Spin conditions in density-matrix bounds: HNNO with N1–N2 at 1.8 Å, (7e, 7o)

The model geometry is planar Cs, with these bond lengths in Å: N1–N2 1.23; N2–O 1.19; N1–H 1.03. Angles: O–N2–N1 133°, H–N1–N2 108°. Dihedral: H–N1–N2–O 180°. From there N1–N2 is set to 1.8 Å, the pieces moving rigidly. H is the Coulomb Hamiltonian of 7 electrons in the 7 natural orbitals of a ²A′ CASSCF/STO-3G solution, with 8 inner orbitals (7 a′, 1 a″) kept full. This finite model is defined by its integrals in double precision, and its lower bounds say nothing about the continuum.

Orbitals (Cs labels; main atomic weights):
1 (a′): σ(N2–O); O 2p 52%, N2 2p 46%
2 (a′): in-plane π(N2–O); O 2p 52%, N2 2p 40%
3 (a″): π(N1–N2); N1 2p 56%, N2 2p 34%
4 (a′): mixed; N1 2p 75%, O 2p 16%
5 (a″): π*(N1–N2, N2–O); N1 2p 44%, N2 2p 43%
6 (a′): in-plane π*(N2–O); N2 2p 52%, O 2p 31%
7 (a′): σ*(N2–O); N2 2p 43%, O 2p 32%

The determinant Φ with occupations |2221000⟩ and unpaired spins up lies at −181.5773 hartree. E is H's lowest doublet eigenvalue, in millihartree (mEh) from there, and −E will be called the correlation energy. How much does each way of imposing the spin tighten the lower bound, and can the bounds order the doublet and the quartet of this H?

Energy bounds are rounded outwards (lower ones down, upper ones up). The gaps and percentages that follow come from the printed numbers.

⟨H⟩ is linear in the one- and two-electron density matrices (the moments), so its minimum under conditions that every state obeys is a lower bound, here certified in interval arithmetic. The minimizing moments are called the optimum. With annihilators a, occupations n = a†a and their total N, ⟨B†B⟩ ≥ 0 for any linear combination B of monomials aa (D), a†a† (Q) or a†a (G). For aaa (T1) or a†aa (T2), the three-electron terms cancel in ⟨B†B + BB†⟩ ≥ 0. T2′ is ⟨B†B + CC†⟩ ≥ 0, where C is of type a†aa and B adds single annihilators to it.

Full CI (404 ²A′ functions) gives a state Ψ with the leading weights |2221000⟩ 0.598, |2201200⟩ 0.213, |2211100⟩ 0.090, |2021020⟩ 0.015, |2121010⟩ 0.014, |2210110⟩ 0.011 and occupations 1.971, 1.897, 1.407, 0.989, 0.592, 0.119, 0.025. With such a weight, Φ may lie well above the Hartree–Fock determinant, which would make relative gaps look smaller. Ψ proves E ≤ −263.094 and is numerically exact, so a lower bound's gap to that is its own slack. The lowest quartet (⁴A′, led by |2211100⟩ 0.918, |2011120⟩ 0.026) is at most −252.465 and the lowest sextet (⁶A′, led by |2111110⟩ 0.983, |0111112⟩ 0.0060) is at most −8.3.

With only ⟨X(N − 7)⟩ = 0, for X = 1 or a†a, every spin is admitted. ⟨X(S_z − 1/2)⟩ = 0 admits every S ≥ 1/2. ⟨S²⟩ = 3/4 can also be put on spin-averaged moments. One can also fix ⟨S²⟩ together with any S_z of the doublet. In the top component, S_z = 1/2, which is Ψ's and has 4 ↑ and 3 ↓ electrons, ⟨S₋S₊⟩ = 3/4 − 1/2×3/2 = 0, so ⟨XS₊⟩ = 0 as well.

Lower bounds on E, with gaps over the correlation energy (– was not run):
imposed | moments | DQG | DQG+T1 | DQG+T1+T2′ | seconds | ⟨S²⟩ at DQG
no spin | 365 | −292.9 (11%) | −274.39 (4.3%) | −265.71 (0.99%) | 0.2/0.4/2.1 | 1.05
S², averaged | 365 | −292.4 (11%) | −274.39 (4.3%) | −265.62 (0.96%) | 0.2/0.3/2.0 | 0.75
S_z = 1/2 alone | 923 | −282.31 (7.3%) | −270.26 (2.7%) | – | 0.9/1.6 | 1.30
S², S_z = 1/2, S₊ | 923 | −279.39 (6.2%) | −268.98 (2.2%) | −264.209 (0.42%) | 0.8/1.6/9.8 | 0.75

The top component closes 44% of the averaged DQG gap.

With S_z = 1/2 alone, the DQG optimum breaks ⟨XS₊⟩ = 0 for X = a†₄↓a₄↑.
term of XS₊ | Ψ | that optimum
a†₁↑a†₄↓a₄↑a₁↓ | −0.001 | −0.001
a†₂↑a†₄↓a₄↑a₂↓ | −0.008 | −0.010
a†₃↑a†₄↓a₄↑a₃↓ | −0.025 | 0.058
n₄↓ − n₄↑n₄↓ | 0.080 | 0.161
a†₄↓a†₅↑a₅↓a₄↑ | −0.036 | 0.055
a†₄↓a†₆↑a₆↓a₄↑ | −0.009 | −0.019
a†₄↓a†₇↑a₇↓a₄↑ | 0.000 | 0.001
sum | 0.001 (0 before rounding) | 0.245

Even in the top component, the DQG optimum violates T1, for example on orbitals 2 [in-plane π(N2–O)], 4 [mixed] and 6 [in-plane π*(N2–O)]. Take B₁ = a₆↓a₄↑a₂↓ and B₂ = a₆↑a₄↓a₂↓ (braces are anticommutators).
rounded mean of | Ψ | DQG
{B₁†, B₁} = n₂↓n₄↑n₆↓ + (1−n₂↓)(1−n₄↑)(1−n₆↓) = 1 − n₂↓ − n₄↑ − n₆↓ + n₂↓n₄↑ + n₂↓n₆↓ + n₄↑n₆↓ | 0.019 | 0.021
{B₂†, B₂} = n₂↓n₄↓n₆↑ + (1−n₂↓)(1−n₄↓)(1−n₆↑) | 0.013 | 0.012
{B₁†, B₂} = [n₂↓ + (1−n₂↓)]a†₄↑a†₆↓a₆↑a₄↓ = a†₄↑a†₆↓a₆↑a₄↓ | −0.009 | −0.021
In the last column the cross term's size exceeds the Cauchy–Schwarz limit √(0.021×0.012) = 0.016. For B = B₁ + B₂, ⟨B†B + BB†⟩ = 0.021 + 0.012 − 2×0.021 = −0.009, against 0.014 in Ψ. Alone, this 2×2 block gives E ≥ −279.35, closing 0.2% of the gap.

There too, the DQG optimum violates T2, for example on orbitals 3 [π(N1–N2)], 4 [mixed], 5 [π*(N1–N2, N2–O)] and 6 [in-plane π*(N2–O)]. Take B₁ = a†₄↑a₅↓a₃↑ and B₂ = a†₆↑a₅↓a₃↑.
rounded mean of | Ψ | DQG
{B₁†, B₁} = n₃↑(1−n₄↑)n₅↓ + (1−n₃↑)n₄↑(1−n₅↓) = n₄↑ − n₃↑n₄↑ + n₃↑n₅↓ − n₄↑n₅↓ | 0.021 | 0.031
{B₂†, B₂} = n₃↑n₅↓(1−n₆↑) + (1−n₃↑)(1−n₅↓)n₆↑ | 0.025 | 0.013
{B₁†, B₂} = −[n₃↑n₅↓ − (1−n₃↑)(1−n₅↓)]a†₆↑a₄↑ = (1 − n₃↑ − n₅↓)a†₆↑a₄↑ | −0.018 | −0.027
In the last column the cross term's size exceeds the Cauchy–Schwarz limit √(0.031×0.013) = 0.020. For B = B₁ + B₂, ⟨B†B + BB†⟩ = 0.031 + 0.013 − 2×0.027 = −0.010, against 0.010 in Ψ. Alone, this 2×2 block gives E ≥ −279.34, closing 0.3% of the gap.

With averaged moments, the DQG optimum violates T1, for example on orbitals 2 [in-plane π(N2–O)], 4 [mixed] and 6 [in-plane π*(N2–O)]. For B = a₆↑a₄↑a₂↑, {B†, B} = n₂↑n₄↑n₆↑ + (1−n₂↑)(1−n₄↑)(1−n₆↑) = 1 − n₂↑ − n₄↑ − n₆↑ + n₂↑n₄↑ + n₂↑n₆↑ + n₄↑n₆↑ has the mean 0.002 in the averaged Ψ, but −0.020 in that optimum.

The quartet is bounded with averaged moments and ⟨S²⟩ = 15/4. With the top component's bounds and the two trial energies, that encloses its height above the doublet.
conditions | quartet ≥ | at least | at most
DQG | −272.6 | −272.6 − (−263.094) = −9.506 | −252.465 − (−279.39) = 26.925
DQG+T1 | −256.70 | −256.70 − (−263.094) = 6.394 | −252.465 − (−268.98) = 16.515
DQG+T1+T2′ | −253.330 | −253.330 − (−263.094) = 9.764 | −252.465 − (−264.209) = 11.744
DQG+T1 proves that the doublet is the lower of the two in these orbitals, and the last rung pins the splitting to a width of 1.980, or 19% of the trial energies' difference.